Lehmann's and Ritz's bounds from two functions for a cosine potential between two walls

(a) A particle on 0 < θ < π, with ψ = 0 at both ends, has H = −d²/dθ² + V with V = (1/2) cos θ + (1/4) cos 2θ (ħ²/2m = 1). E₀ < E₁ < … are its levels. Enclose E₀ and E₁ with 2 × 2 matrices.
(b) As in (a), with V = (1/2) cos θ + cos 2θ.

Bounds, including those on roots, are rounded outwards (lower ones down, upper ones up). Percentage gaps come from the rounded numbers as printed.

(a) Writing ψ = f(θ) sin θ turns H into −∇² + V on f, where ∇²f = f″ + 2f′ cot θ, with weight sin²θ, and V gains the constant 1. With c = cos θ ∈ [−1, 1] and the constant 1 included, V = c²/2 + c/2 + 3/4.

Without V, level n is n(n + 2). Since
  V − 5/8 = c²/2 + c/2 + 1/8 = (1/2)(c + 1/2)² ≥ 0
min–max gives E₂ ≥ 8 + 5/8 = 69/8.

Put K = H − 69/8, and take χ₁ = 1 and χ₂ = c. Then Kχ₁ = c²/2 + c/2 − 63/8 and Kχ₂ = c³/2 + c²/2 − 39c/8. Averaging over the normalized measure, ⟨cⁿ⁺²⟩/⟨cⁿ⟩ = (n + 1)/(n + 4) and odd moments vanish, so ⟨c²⟩ = 1/4, ⟨c⁴⟩ = 1/8 and ⟨c⁶⟩ = 5/64. Then
  A₁₁ = (χ₁, Kχ₁) = ⟨c²/2 + c/2 − 63/8⟩ = 1/8 − 63/8 = −31/4
  A₁₂ = (χ₁, Kχ₂) = ⟨c³/2 + c²/2 − 39c/8⟩ = 1/8
  A₂₂ = (χ₂, Kχ₂) = ⟨c⁴/2 + c³/2 − 39c²/8⟩ = 1/16 − 39/32 = −37/32
  B₁₁ = (Kχ₁, Kχ₁) = ⟨c⁴/4 + c³/2 − 61c²/8 − 63c/8 + 3969/64⟩ = 1/32 − 61/32 + 3969/64 = 3849/64
  B₁₂ = (Kχ₁, Kχ₂) = ⟨c⁵/4 + c⁴/2 − 49c³/8 − 51c²/8 + 2457c/64⟩ = 1/16 − 51/32 = −49/32
  B₂₂ = (Kχ₂, Kχ₂) = ⟨c⁶/4 + c⁵/2 − 37c⁴/8 − 39c³/8 + 1521c²/64⟩ = 5/256 − 37/64 + 1521/256 = 689/128
and the overlaps are S = [[1, 0], [0, 1/4]]. A is negative definite, with determinant 1145/128.

Write E = 69/8 − s. Ritz's det(A + sS) = 0 is 32s² − 396s + 1145 = 0, with roots of at least 7.76987 and 4.60512. Lehmann's det(B + sA) = 0 is 73280s² − 908260s + 2632753 = 0, with roots of at most 7.77131 and 4.62308. The latter is Ritz's method for 1/K on the vectors Kχ, and gives lower bounds on E₀ and E₁, since K has no third negative level.

So 0.85369 ≤ E₀ ≤ 0.85513 and 4.00192 ≤ E₁ ≤ 4.01988, gaps of 0.046% and 0.57% of the numerical spacing. The uncertified numerical values are 0.853763 and 4.005396.

(b) With c = cos θ ∈ [−1, 1] and the constant 1 included, V = 2c² + c/2.

Without V, level n is n(n + 2). Since
  V + 1/32 = 2c² + c/2 + 1/32 = 2(c + 1/8)² ≥ 0
min–max gives E₂ ≥ 8 − 1/32 = 255/32 > 31/4.

Put K = H − 31/4, and take χ₁ = 1 and χ₂ = c. Then Kχ₁ = 2c² + c/2 − 31/4 and Kχ₂ = 2c³ + c²/2 − 19c/4. Averaging over the normalized measure, ⟨cⁿ⁺²⟩/⟨cⁿ⟩ = (n + 1)/(n + 4) and odd moments vanish, so ⟨c²⟩ = 1/4, ⟨c⁴⟩ = 1/8 and ⟨c⁶⟩ = 5/64. Then
  A₁₁ = (χ₁, Kχ₁) = ⟨2c² + c/2 − 31/4⟩ = 1/2 − 31/4 = −29/4
  A₁₂ = (χ₁, Kχ₂) = ⟨2c³ + c²/2 − 19c/4⟩ = 1/8
  A₂₂ = (χ₂, Kχ₂) = ⟨2c⁴ + c³/2 − 19c²/4⟩ = 1/4 − 19/16 = −15/16
  B₁₁ = (Kχ₁, Kχ₁) = ⟨4c⁴ + 2c³ − 123c²/4 − 31c/4 + 961/16⟩ = 1/2 − 123/16 + 961/16 = 423/8
  B₁₂ = (Kχ₁, Kχ₂) = ⟨4c⁵ + 2c⁴ − 99c³/4 − 25c²/4 + 589c/16⟩ = 1/4 − 25/16 = −21/16
  B₂₂ = (Kχ₂, Kχ₂) = ⟨4c⁶ + 2c⁵ − 75c⁴/4 − 19c³/4 + 361c²/16⟩ = 5/16 − 75/32 + 361/64 = 231/64
and the overlaps are S = [[1, 0], [0, 1/4]]. A is negative definite, with determinant 217/32.

Write E = 31/4 − s. Ritz's det(A + sS) = 0 is 8s² − 88s + 217 = 0, with roots of at least 7.267 and 3.732. Lehmann's det(B + sA) = 0 is 3472s² − 38610s + 96831 = 0, with roots of at most 7.3 and 3.821.

So 0.450 ≤ E₀ ≤ 0.483 and 3.929 ≤ E₁ ≤ 4.018, gaps of 0.94% and 2.5% of the numerical spacing. The uncertified numerical values are 0.4549 and 3.9821.